Three-photon Rabi model with a Kerr term: lowest level of a sector

A doublet (σz = ±1, σ₊ = σ₋† = |↑⟩⟨↓|) couples to an untruncated oscillator a. In units of a's quantum,
H = a†a + 0.1σz + 0.02a†²a² + 0.02(a³ + a†³)(σ₊ + σ₋).
Enclose the lowest energy E among the states that H connects to |0,↓⟩ (no quanta).

Bounds and percentage ranges are rounded outwards (lower ends down, upper ends up). Gaps, misses and percentage errors come from the printed numbers.

a³σ₊ annihilates |0,↓⟩, and a†³σ₊ and a†³σ₋ alternately generate |0,↓⟩, |3,↑⟩, |6,↓⟩, |9,↑⟩, |12,↓⟩, …. In this chain d(n) = ⟨n|H|n⟩ and β(n) = ⟨n−1|H|n⟩², counting sites from 0.
|6j,↓⟩: d(2j) = 6j − 0.1 + 0.02(6j)(6j−1) = 0.72j² + 5.88j − 0.1, β(2j) = 0.0004(6j)(6j−1)(6j−2).
|6j+3,↑⟩: d(2j+1) = (6j+3) + 0.1 + 0.02(6j+3)(6j+2) = 0.72j² + 6.6j + 3.22, β(2j+1) = 0.0004(6j+3)(6j+2)(6j+1).
Thus d = −0.1, 3.22, 6.5, 10.54, 14.54, 19.3, 24.02, 29.5, … and β = 0, 0.0024, 0.048, 0.2016, 0.528, 1.092, 1.9584, 3.192, ….

For any weight q > 0, a link can lower the energy by at most qψ(n)² + (β/q)ψ(n−1)², by a completed square. So H ≥ diag R, with R(n) = d(n) − q(n) − β(n+1)/q(n+1) and q(0) = 0. The weights q(2j) = 0.02(6j)(6j−1) and q(2j+1) = 0.02(6j+3)(6j+2) give
R(2j) = 0.72j² + 5.88j − 0.1 − 0.02(6j)(6j−1) − 0.02(6j+1) = 5.88j − 0.12,
R(2j+1) = 0.72j² + 6.6j + 3.22 − 0.02(6j+3)(6j+2) − 0.02(6j+4) = 5.88j + 3.02.
So R = −0.12, 3.02, 5.76, 8.9, 11.64, … and E ≥ R(0) = −0.12.

Now keep sites 0 to 3 exact. Beyond site 3, R(n) ≥ R(4) = 11.64 ≥ x = −0.1009, so there the pivots of H − x, eliminated inwards by p(n) = d(n) − x − β(n+1)/p(n+1), are at least q(n). From q(4) = 2.64, rounding down:
p(3): 10.6409 − 0.528/2.64 → 10.4409
p(2): 6.6009 − 0.2016/10.4409 → 6.5815
p(1): 3.3209 − 0.048/6.5815 → 3.3136
p(0): 0.0009 − 0.0024/3.3136 → 0.0001
All are positive, so E ≥ −0.1009. The state ψ = (50, −1) has Σψ² = 2501 and Σdψ² = −250 + 3.22 = −246.78, and the links subtract 2(50√0.0024) ≥ 4.89, so ⟨H⟩ ≤ (−246.78 − 4.89)/2501 ≤ −0.1006.

The coupling lowers the level by S = d(0) − E ≈ 7.24e-4. Each row is a separate certificate, whose pivots keep more digits than the worked ones.
last site kept | lower (pivots) | upper (chain cut there) | gap/S | time
1 | −0.100741 | −0.100722 | 0.026 | 5 ms
2 | −0.100724355 | −0.100724320 | 4.8e-5 | 6 ms
3 | −0.1007243248 | −0.1007243246 | 2.8e-7 | 5 ms

The bound −0.12 misses by 2662% of S, of which 3.6% is ⟨R⟩ − R(0) and 96.4% the dropped squares. Uncertified, ⟨a†a⟩ ≈ 6.57e-4 and ⟨σz⟩ ≈ −1.000.

Second-order perturbation theory about site 0 gives −0.1 − 0.0024/3.32 ≈ −0.10072289157, which is too high by 0.20% of S. Fourth order adds (0.0024/3.32²)(0.0024/3.32 − 0.048/6.6) ≈ −0.00000142615, and the sum, −0.10072431772, is too high by 9.5e-4% to 9.8e-4% of S. Without the odd links (rotating-wave approximation) the lowest level is the unpaired |0,↓⟩, at −0.1, which is too high by 100% of S.

With the couplings scaled by λ, new round weights, and the miss and S taken from each row's upper bound:
λ | bound from the least R | E | its miss/S
0.25 | −0.1012500 | [−0.1000452, −0.1000451] | 2672%
0.5 | −0.105000 | [−0.100181, −0.100180] | 2678%
1.5 | −0.14500 | [−0.10164, −0.10163] | 2661%
2 | −0.18000 | [−0.10292, −0.10291] | 2649%
3 | −0.28000 | [−0.10663, −0.10662] | 2619%